Ising model on the checkerboard lattice, with J₁, J₂, W and h

The infinite checkerboard lattice consists of the integer points (x, y) with x + y odd, with metric R² = x² + y². Only symmetries that also keep the grid of points with x and y both even count. Each site has a spin σ = ±1, and H = Σ J σᵢσⱼ + Σ W σᵢσⱼσₖ − Σ h σᵢ, counting each pair once, with couplings labelled by symmetry class. W acts on every image of the right triangle (−1,0), (1,0), (0,1) (2 per site).

class | R² | example | pairs per site
1 | 2 | (1,0) to (0,1) | 2
2 | 4 | (−1,0) to (1,0) | 1

Bound the ground-state energy per site, E₀, for (J₁, J₂, W, h) = (5, 1, 1, 2), (3, 1, 1, 10) and (−4, 1, 1, 6).

With spatial averages M = ⟨σ⟩, C = ⟨σᵢσⱼ⟩ and T = ⟨σᵢσⱼσₖ⟩, the energy per site is E = 2J₁C₁ + J₂C₂ + 2WT − hM. An inequality that holds in every state of a small cluster can be averaged over all the cluster's symmetry images. That makes it a linear constraint on these moments in any configuration, periodic or not. Below, a, b, c, … are the values on a cluster's sites, in order, and brackets give the classes of their pairs. Each step adds a constraint that the last optimum violates, and minimizes E again. The steps were picked from a wider search, with the final certificate known.

For (5, 1, 1, 2), E = −2M + 10C₁ + C₂ + 2T. Term by term, E ≥ −15 at the moments (M, C₁, C₂, T) = (1, −1, −1, −1).
On the pair a (−1,0), b (1,0) [in class 2], L₁ = ⟨(1−a)(1−b)⟩ = 1 − 2M + C₂ ≥ 0. It was −2 at the last optimum; now linear programming gives E ≥ −13 at (1, −1, 1, −1).
On (1,0), (0,1) [in class 1], L₂ = ⟨(1−a)(1−b)⟩ = 1 − 2M + C₁ ≥ 0. It was −2, but (0, −1, −1, −1) still reaches −13.
On the right triangle a (−1,0), b (1,0), c (0,1) [ac, bc in class 1; ab in 2], ⟨(a+b+c)²⟩ = 3 + 4C₁ + 2C₂ ≥ 1, as the sum is odd, so L₃ = 1 + 2C₁ + C₂ ≥ 0. It was −2; now E ≥ −11 at (0, −1, 1, −1).
On (−1,0), (1,0), (0,1) [ab in class 2; abc in T], ⟨(1−a)(1+b)(1−c) + (1+a)(1−b)(1−c)⟩ = 2 − 2M − 2C₂ + 2T, so L₄ = 1 − M − C₂ + T ≥ 0. It was −1; now E ≥ −9 at (0, −1, 1, 0).
The certificate is E + 9 = 3L₃ + 2L₄ + 4(1 + C₁), in which no term is negative. From above, a search of periodic cells suggests σ = −1 only where x ≡ 0 mod 2 (2-site cell). Per cell 4 of 4 and 0 of 2 pairs are antiparallel, which matches the optimum, so E₀ = −9.
Relative to the ordering energy (a uniformly random configuration’s energy minus this one’s), 9, the gap went 67%, 44%, 44%, 22%, 0, and dropping one constraint reopens it to 44% (L₃) or 22% (L₄). For general couplings the multipliers are (h − 2W)/2 on L₂, J₂ + 2W on L₃, 2W on L₄ and (4J₁ − 4J₂ − 6W − h)/2 on (1 + C₁). Varying h alone, the proof holds for 2 ≤ h ≤ 10.

For (3, 1, 1, 10), E = −10M + 6C₁ + C₂ + 2T. With L₁ to L₄, E ≥ −23/3 at (1/3, −1/3, −1/3, −1).
On the square a (0,−1), b (−1,0), c (1,0), d (0,1) [ab, ac, bd, cd in 1; ad, bc in 2], ⟨(a+b+c+d−1)²⟩ = 5 − 8M + 8C₁ + 4C₂ ≥ 1, so L₅ = 1 − 2M + 2C₁ + C₂ ≥ 0. It was −2/3; now E ≥ −6 at (1/2, 0, 0, −1/2).
The certificate is E + 6 = (1/2)L₁ + L₂ + 2L₄ + (5/2)L₅. Take σ = −1 only at (0,1), with periods (2,2), (2,−2) (4-site √2×√2 cell). Per cell 4 of 8 and 2 of 4 pairs are antiparallel, which matches the optimum, so E₀ = −6.
Relative to the ordering energy, 6, the gap went 28%, 0, and dropping one constraint reopens it to 17% (L₁), 17% (L₂), 17% (L₄) or 28% (L₅). As C₂ = (1/2)L₁ − L₂ + (1/2)L₅, any configuration within ε of E₀ has −ε ≤ C₂ ≤ ε.

For (−4, 1, 1, 6), E = −6M − 8C₁ + C₂ + 2T. With L₁ to L₅, E ≥ −37/3 at (1/3, 1, −1/3, −1).
On the sites of L₃, (a+b−c)² ≥ 1 gives L₆ = 1 − 2C₁ + C₂ ≥ 0. It was −4/3; now E ≥ −11 at (1, 1, 1, 1).
The certificate is E + 11 = 2L₁ + 2L₄ + L₆ + 6(1 − C₁). Take σ = +1 everywhere. Per cell 0 of 4 and 0 of 2 pairs are antiparallel, which matches the optimum, so E₀ = −11.
Relative to the ordering energy, 11, the gap went 12%, 0, and dropping one constraint reopens it to 36% (L₄) or 12% (L₆). Dropping just L₁ costs nothing. For general couplings the multipliers are (h − 2W)/2 on L₁, 2W on L₄, (2J₂ + 6W − h)/2 on L₆ and h − 2J₁ − 2J₂ − 6W on (1 − C₁). Varying h alone, the proof holds for 2 ≤ h ≤ 8. Below 2 the structure is beaten by σ = −1 everywhere, with moments (−1, 1, 1, −1).

The searches whose results were kept took 0.3 s.